Two-mode Rabi model with a cross-Kerr term: which of two sectors lies lower

A doublet (σz = ±1, σ₊ = σ₋† = |↑⟩⟨↓|) couples to untruncated oscillators a and b. In units of a's quantum,
H = a†a + 2b†b + 0.1σz + 0.25a†a b†b + 0.1(ab + a†b†)(σ₊ + σ₋).
E₁ is the lowest energy among the states that H connects to |0,1,↓⟩ (no quanta in a, one in b), and E₂ the same for |1,0,↓⟩. Enclose E₂ − E₁.

Bounds are rounded outwards (lower ones down, upper ones up), and pivots are rounded down. Gaps come from the printed numbers.

First sector. abσ₊ annihilates |0,1,↓⟩, and a†b†σ₊ and a†b†σ₋ alternately generate |0,1,↓⟩, |1,2,↑⟩, |2,3,↓⟩, |3,4,↑⟩, |4,5,↓⟩, …. In this chain d(n) = ⟨n|H|n⟩ and β(n) = ⟨n−1|H|n⟩², counting sites from 0.
|2j,2j+1,↓⟩: d(2j) = 2j + 2(2j+1) − 0.1 + 0.25(2j)(2j+1) = j² + 6.5j + 1.9, β(2j) = 0.01(2j+1)(2j).
|2j+1,2j+2,↑⟩: d(2j+1) = (2j+1) + 2(2j+2) + 0.1 + 0.25(2j+1)(2j+2) = j² + 7.5j + 5.6, β(2j+1) = 0.01(2j+2)(2j+1).
Thus d = 1.9, 5.6, 9.4, 14.1, 18.9, 24.6, 30.4, 37.1, … and β = 0, 0.02, 0.06, 0.12, 0.2, 0.3, 0.42, 0.56, ….

Second sector. abσ₊ annihilates |1,0,↓⟩, and a†b†σ₊ and a†b†σ₋ alternately generate |1,0,↓⟩, |2,1,↑⟩, |3,2,↓⟩, |4,3,↑⟩, |5,4,↓⟩, ….
|2j+1,2j,↓⟩: d(2j) = (2j+1) + 2(2j) − 0.1 + 0.25(2j+1)(2j) = j² + 6.5j + 0.9, β(2j) = 0.01(2j+1)(2j).
|2j+2,2j+1,↑⟩: d(2j+1) = (2j+2) + 2(2j+1) + 0.1 + 0.25(2j+2)(2j+1) = j² + 7.5j + 4.6, β(2j+1) = 0.01(2j+2)(2j+1).
Thus d = 0.9, 4.6, 8.4, 13.1, 17.9, 23.6, 29.4, 36.1, … and β = 0, 0.02, 0.06, 0.12, 0.2, 0.3, 0.42, 0.56, ….

In the second sector, ψ = (20, −1) has Σψ² = 401 and Σdψ² = 360 + 4.6 = 364.6, and the links subtract 2(20√0.02) ≥ 5.65, so ⟨H⟩ ≤ (364.6 − 5.65)/401 ≤ 0.896. For any weight q > 0, a link can lower the energy by at most qψ(n)² + (β/q)ψ(n−1)², by a completed square. So H ≥ diag R, with R(n) = d(n) − q(n) − β(n+1)/q(n+1) and q(0) = 0. In the first sector, q(2j) = 1.6(2j+1) and q(2j+1) = 1.6(2j+2) give, for n ≥ 1,
R(2j) = j² + 6.5j + 1.9 − 1.6(2j+1) − 0.00625(2j+1) = j² + 3.2875j + 0.29375,
R(2j+1) = j² + 7.5j + 5.6 − 1.6(2j+2) − 0.00625(2j+2) = j² + 4.2875j + 2.3875.
Beyond site 3, R(n) ≥ R(4) = 10.86875 ≥ x = 1.893, so there the pivots of H − x, eliminated inwards by p(n) = d(n) − x − β(n+1)/p(n+1), are at least q(n). From q(4) = 8, rounding down:
p(3): 12.207 − 0.2/8 → 12.182
p(2): 7.507 − 0.12/12.182 → 7.497
p(1): 3.707 − 0.06/7.497 → 3.698
p(0): 0.007 − 0.02/3.698 → 0.001
All are positive, so E₁ ≥ 1.893 > 0.896 ≥ E₂.

Conversely, for E₁, ψ = (20, −1) has Σψ² = 401 and Σdψ² = 760 + 5.6 = 765.6, and the links subtract 2(20√0.02) ≥ 5.65, so ⟨H⟩ ≤ (765.6 − 5.65)/401 ≤ 1.896. For E₂, q(2j) = 1.6(2j+1) and q(2j+1) = 1.6(2j+2) give, for n ≥ 1,
R(2j) = j² + 6.5j + 0.9 − 1.6(2j+1) − 0.00625(2j+1) = j² + 3.2875j − 0.70625,
R(2j+1) = j² + 7.5j + 4.6 − 1.6(2j+2) − 0.00625(2j+2) = j² + 4.2875j + 1.3875.
Beyond site 3, R(n) ≥ R(4) = 9.86875 ≥ x = 0.893, and from q(4) = 8:
p(3): 12.207 − 0.2/8 → 12.182
p(2): 7.507 − 0.12/12.182 → 7.497
p(1): 3.707 − 0.06/7.497 → 3.698
p(0): 0.007 − 0.02/3.698 → 0.001
Hence 0.997 ≤ E₁ − E₂ ≤ 1.896 − 0.893 = 1.003.

With more digits, and the two gaps' sum relative to the splitting of about 1.00:
last site kept | E₁ | E₂ | both gaps/splitting | decided | time
1 | [1.894584, 1.894603] | [0.894584, 0.894603] | 3.8e-5 | yes | 6 ms
2 | [1.894590786, 1.894590816] | [0.894590786, 0.894590816] | 6.0e-8 | yes | 8 ms
3 | [1.8945908000, 1.8945908001] | [0.8945908000, 0.8945908001] | 2.0e-10 | yes | 6 ms
So −1.0000000001 ≤ E₂ − E₁ ≤ −0.9999999999 from the last row, against −1 without the coupling. The last row's upper states have ⟨a†a⟩ ≈ 0.00146, ⟨b†b⟩ ≈ 1.00 and ⟨σz⟩ ≈ −0.997, against ⟨a†a⟩ ≈ 1.00, ⟨b†b⟩ ≈ 0.00146 and ⟨σz⟩ ≈ −0.997 (uncertified).

With the couplings scaled by 0.25, 0.5, 0.75, 1.25, 1.5 or 2, E₂ − E₁ stays in [−1.0000001, −0.9999999].